Is there a gap in a qubit chain with the moves 0001 ↔ 0100, 0010 ↔ 1000 and 0101 ↔ 1100?

Each site of an infinite chain has the states |0⟩, |1⟩, and H = Σhᵢ, where hᵢ acts on 4 consecutive sites as P₁ + P₂ + P₃ + P₄, with orthogonal projectors on
P₁: 3|0001⟩ − 2|0100⟩
P₂: |0010⟩ − 2|1000⟩
P₃: 3|0101⟩ − |1100⟩
P₄: the span of |1010⟩, |1101⟩
Bound Δ, the infimum of the positive spectrum over all finite defects and domain walls between zero-energy states.

All bounds are rounded outwards (lower ones down, upper ones up). The percentage width comes from the printed bounds, as does the percentage after “at least”, which is rounded down.

The moves conserve the count N(1). Up to period 3, the repeating patterns on which no term acts are 0 and 1.

Upper bounds. H maps a finite defect in such patterns only to other shapes and positions of it, and any positive level among these is at least Δ (z is the Bloch phase per step, tried at ±1). A search of hundreds of defects for low levels gave these examples:
- …111 00110 111… and …111 0101110 111… form a closed class, which stays in place. On it 10H = [[11,−3], [−3,39]]. Here the lowest level is (25 − √205)/10 ≤ 1.069.
- …000 1 000… only hops, in steps of 2. On it 65H = 130 − 56z − 56z⁻¹. At z = 1 this is 18/65.
- …111 00 111… and …111 010 111… form a closed class, which stays in place. On it 10H = [[1,−3], [−3,29]]. Here the lowest level is (15 − √205)/10 ≤ 0.0682179.

On 5 sites, h₁+h₂ splits the strings on which it acts into connected classes. Those with the lowest nonzero levels are:
00010 01000: [[58,−56], [−56,72]]/65, characteristic polynomial 65x² − 130x + 16, eigenvalues (65 − 7√65)/65, (65 + 7√65)/65
00101 01100 10001 10100: [[143,−39,−52,0], [−39,13,0,0], [−52,0,194,−60], [0,0,−60,170]]/130, characteristic polynomial 650x⁴ − 2600x³ + 3223x² − 1246x + 9, eigenvalues 0.00736, 0.763, 1.24, 1.99
01010 10010 11000: [[19,0,−3], [0,2,−4], [−3,−4,9]]/10, characteristic polynomial (x − 1)(50x² − 100x + 1), eigenvalues (10 − 7√2)/10, 1, (10 + 7√2)/10
10101 11100: [[19,−3], [−3,1]]/10, characteristic polynomial 10x² − 20x + 1, eigenvalues (10 − 3√10)/10, (10 + 3√10)/10

On 7 sites, h₁+h₂+h₃+h₄ has these lowest classes:
the 12 strings connected to 0000011: eigenvalues 0.0472, 0.302, 0.691, 0.775, …
the 9 strings connected to 0000110: eigenvalues 0.0297, 0.426, 0.769, 0.953, …
the 22 strings connected to 0000111: eigenvalues 0.00423, 0.0316, 0.0563, 0.0705, …
the 10 strings connected to 0010110: eigenvalues 0.0193, 0.574, 0.844, 1.10, …
0010111 0110011 1000111 1010011: [[143,−39,−52,0], [−39,13,0,0], [−52,0,194,−60], [0,0,−60,170]]/130, characteristic polynomial 650x⁴ − 2600x³ + 3223x² − 1246x + 9, eigenvalues 0.00736, 0.763, 1.24, 1.99
0101011 0111001 1001011 1011001 1100011 1101001: [[364,−39,0,0,−39,0], [−39,13,0,0,0,0], [0,0,143,−39,−52,0], [0,0,−39,13,0,0], [−39,0,−52,0,207,−60], [0,0,0,0,−60,300]]/130, eigenvalues 0.00824, 0.0664, 0.895, 1.59, …
1010110 1101010 1110010 1111000: [[19,0,−3,0], [0,39,0,−3], [−3,0,3,−4], [0,−3,−4,9]]/10, characteristic polynomial 250x⁴ − 1750x³ + 3575x² − 2225x + 114, eigenvalues 0.0562, 1.05, 1.96, 3.93
1010111 1110011: [[19,−3], [−3,1]]/10, characteristic polynomial 10x² − 20x + 1, eigenvalues (10 − 3√10)/10, (10 + 3√10)/10

Lower bounds. Let εₘ be the least nonzero level of m consecutive terms with open ends. Terms more than 3 apart commute, so their products are ≥ 0, and ‖h‖ ≤ 1. Squaring the block and adding its translates, as Knabe did, then gives Δ ≥ (mεₘ − 3²)/(m − 3), which no length below makes positive. More flexibly, a semidefinite program makes Σᵢⱼhᵢhⱼ/(m − |i − j|) − γΣhᵢ/m + Y⊗1 − 1⊗Y ≥ 0 on the block, where Y acts on the excited states of m − 1 terms, within each class of strings that they connect. Over all translates Y cancels and only distant products are missing, so H² ≥ γH and Δ ≥ γ.
m | largest matrix | εₘ ≥ | in the class of | unknowns in Y | γ | seconds
4 | 22 | 0.00422 | 0000111 | 137 | fails (≈ −0.29) | 0.1
5 | 42 | 0.00586 | 00001111 | 552 | 0.000194 | 0.6
6 | 80 | 0.00623 | 000011111 | 2283 | 0.0682178 | 3
7 | 162 | 0.00629 | 0000111111 | – | not run | 0.1
8 | 296 | 0.00630 | 00001111111 | – | not run | 0.3

What mattered at m = 5. Each version of that inequality is limited by a worst block state (uncertified), whose products at distance 0, 1, … add up to about the best γ, in units of its energy. With Y = 0 it has 26, 13, 1, 60, ≈0% of its energy on successive terms, whereas Y forces equal shares.
version | % of its energy in the leading parts of h | products by distance | γ
Y = 0 | P₃: 59, P₂: 25, P₁: 13, P₄: 3 | 1.000, 0.219, −0.702, −1.708, ≈0 | none
no products beyond distance 3 | P₂: 46, P₁: 44, P₃: 8, P₄: 2 | 1.000, −0.288, −0.452, −0.463 | none
full | P₁: 63, P₂: 18, P₃: 15, P₄: 4 | 1.0000, −0.1205, −0.5554, −0.3584, 0.0345 | 0.000194

So 0.0682178 ≤ Δ ≤ 0.0682179, a width of under 0.001% of the upper bound. The level ε₈ ≤ 0.00631, with 26, 38, 19, 10, 6, 1, <1, ≈0% of its energy on successive terms, lies at least 90% below Δ: the ends put it inside the bulk gap.